The π–π dispersion coefficient between borole and 3,4-dimethylenepyrrole

Borole, C₄H₅B, is the planar ring BH–CH–CH–CH–CH, numbered 1 to 5 in that order. The ring atoms lie on a circle in the yz plane, with z pointing from its centre to B1 and numbers increasing from +z towards +y, and outside bonds are radial. Its bonds, and their symmetric copies, are B1–C2 = 1.59, C2–C3 = 1.35, C3–C4 = 1.51, B–H = 1.19 and C–H = 1.09 Å. It is described by 4 π electrons (30 more are frozen) in 5 orbitals: π₁² π₂² of Hartree–Fock (RHF) in cc-pVDZ, and the 3 virtual π combinations closest to the STO-3G space.

3,4-Dimethylenepyrrole, C₆H₇N, is the planar ring NH–CH–C(CH₂)–C(CH₂)–CH, numbered 1 to 5 in that order, with C6 on C3 and C7 on C4. The ring atoms lie on a circle in the yz plane, with z pointing from its centre to N1 and numbers increasing from +z towards +y, and outside bonds are radial (120° angles within substituents). Its bonds, and their symmetric copies, are N1–C2 = 1.35, C2–C3 = 1.44, C3–C4 = 1.51, C3–C6 = 1.36, N–H = 1.01 and C–H = 1.09 Å. It is described by 8 π electrons (42 more are frozen) in 7 orbitals: π₁² π₂² π₃² π₄² of Hartree–Fock (RHF) in cc-pVDZ, and the 3 virtual π combinations closest to the STO-3G space.

Each is in the lowest totally symmetric singlet state of its Coulomb Hamiltonian, whose rounded integrals define a finite-basis problem. Let s and ω be the squared transition dipoles along an axis i and the excitation energies of borole, s′ and ω′ those of 3,4-dimethylenepyrrole along j, and X_ij = Σss′/(ω + ω′). Bound the dispersion energy −C₆/R⁶ in atomic units from moments of the two spectra. Bounds are rounded outwards. Widths are taken from the printed bounds; other table entries, intermediate steps and diagnostics use unrounded values.

As exceptions, the intervals for C₆, the geometric mean and Tang's rule come from other printed intervals. So does any percentage after “at least”, which is rounded down.

In each energy, 1/(ω + ω′) has derivatives of alternating sign. So Gauss's rule from k Lanczos steps (a₁ is the mean ω, b₁ its spread) bounds X from below, and Radau's, with one more line at the gap Δ, from above. The ground states and gaps come from untimed diagonalizations, and are then verified. Each row gives a spectrum's main excitation, its moments, and both rules as strengths at energies (π orbitals give no dipole along x):
spectrum | largest part | Δ | Σs | a₁ | b₁ | Radau, k = 1 | a₂ | Gauss, k = 2
borole, z | 54% π₁ → π₃ | 0.296 | 3.745 | 0.4742 | 0.0833 | 0.672 at 0.2960, 3.073 at 0.5132 | 0.5938 | 2.964 at 0.4315, 0.781 at 0.6366
borole, y | 86% π₂ → π₅ | 0.214 | 1.330 | 0.4833 | 0.0605 | 0.064 at 0.2140, 1.266 at 0.4969 | 0.6136 | 1.152 at 0.4595, 0.178 at 0.6374
3,4-dimethylenepyrrole, y | 59% π₄ → π₅ | 0.205 | 6.210 | 0.3219 | 0.134 | 3.530 at 0.2050, 2.680 at 0.4759 | 0.4872 | 4.733 at 0.2470, 1.477 at 0.5622
3,4-dimethylenepyrrole, z | 45% π₂ → π₅ | 0.223 | 5.177 | 0.4305 | 0.0774 | 0.632 at 0.2230, 4.545 at 0.4593 | 0.7156 | 4.864 at 0.4108, 0.313 at 0.7353

The gaps alone give X_zy ≤ 3.745×6.210/(0.296 + 0.205) ≈ 46.5, and the means give X_zy ≥ 3.745×6.210/(0.4742 + 0.3219) ≈ 29.2. The two-line Radau spectra give X_zy ≤ 0.672×3.530/0.5010 + 0.672×2.680/0.7719 + 3.073×3.530/0.7182 + 3.073×2.680/0.9891 ≈ 30.5, and the Gauss ones X_zy ≥ 2.964×4.733/0.6785 + 2.964×1.477/0.9937 + 0.781×4.733/0.8836 + 0.781×1.477/1.1988 ≈ 30.2. Averaged over orientations, C₆ = ⅔(X_zy + X_zz + X_yy + X_yz).
k | Lanczos ms | X_zy | X_zz | X_yy | X_yz | C₆ | width/middle
1 | 0.8 | [29.2, 30.5] | [21.42, 21.87] | [10.25, 10.65] | [7.53, 7.66] | [45.6, 47.2] | 3.4%
2 | 2 | [30.226, 30.302] | [21.715, 21.739] | [10.555, 10.584] | [7.6073, 7.6159] | [46.735, 46.828] | 0.20%
3 | 2 | [30.2798, 30.2866] | [21.7305, 21.7326] | [10.5756, 10.5789] | [7.61332, 7.61423] | [46.7994, 46.8083] | 0.019%

From k = 2, taking only borole to k = 3 closes 38% of the unrounded width, and taking only 3,4-dimethylenepyrrole there closes 52%.

At a fixed orientation, the pair of axes along the separation (listed first) counts four times and each transverse pair once. For example:
axes of borole | parallel axes of 3,4-dimethylenepyrrole | C₆ | k = 3
x, y, z | x, y, z | X_yy + X_zz | [32.3061, 32.3115]
x, y, z | x, z, y | X_yz + X_zy | [37.8931, 37.9009]
x, y, z | z, x, y | X_zy | [30.2798, 30.2866]
x, y, z | y, x, z | X_zz | [21.7305, 21.7326]
z, x, y | x, y, z | X_yz | [7.61332, 7.61423]
z, x, y | x, z, y | X_yy | [10.5756, 10.5789]
z, x, y | z, x, y | X_yy + 4X_zz | [97.497, 97.510]

With up to 14 steps, the like pairs' coefficients are C in [18.244, 18.245] (borole) and C′ in [123.47, 123.48] (3,4-dimethylenepyrrole). Their geometric mean, [47.461, 47.465], is an upper bound by Cauchy–Schwarz, and is at least 1.3% too high. With the mean polarizabilities α in [7.2867, 7.2868] and α′ in [23.064, 23.065], Tang's rule 2CC′/(Cα′/α + C′α/α′) gives [46.562, 46.567], at least 0.49% too low.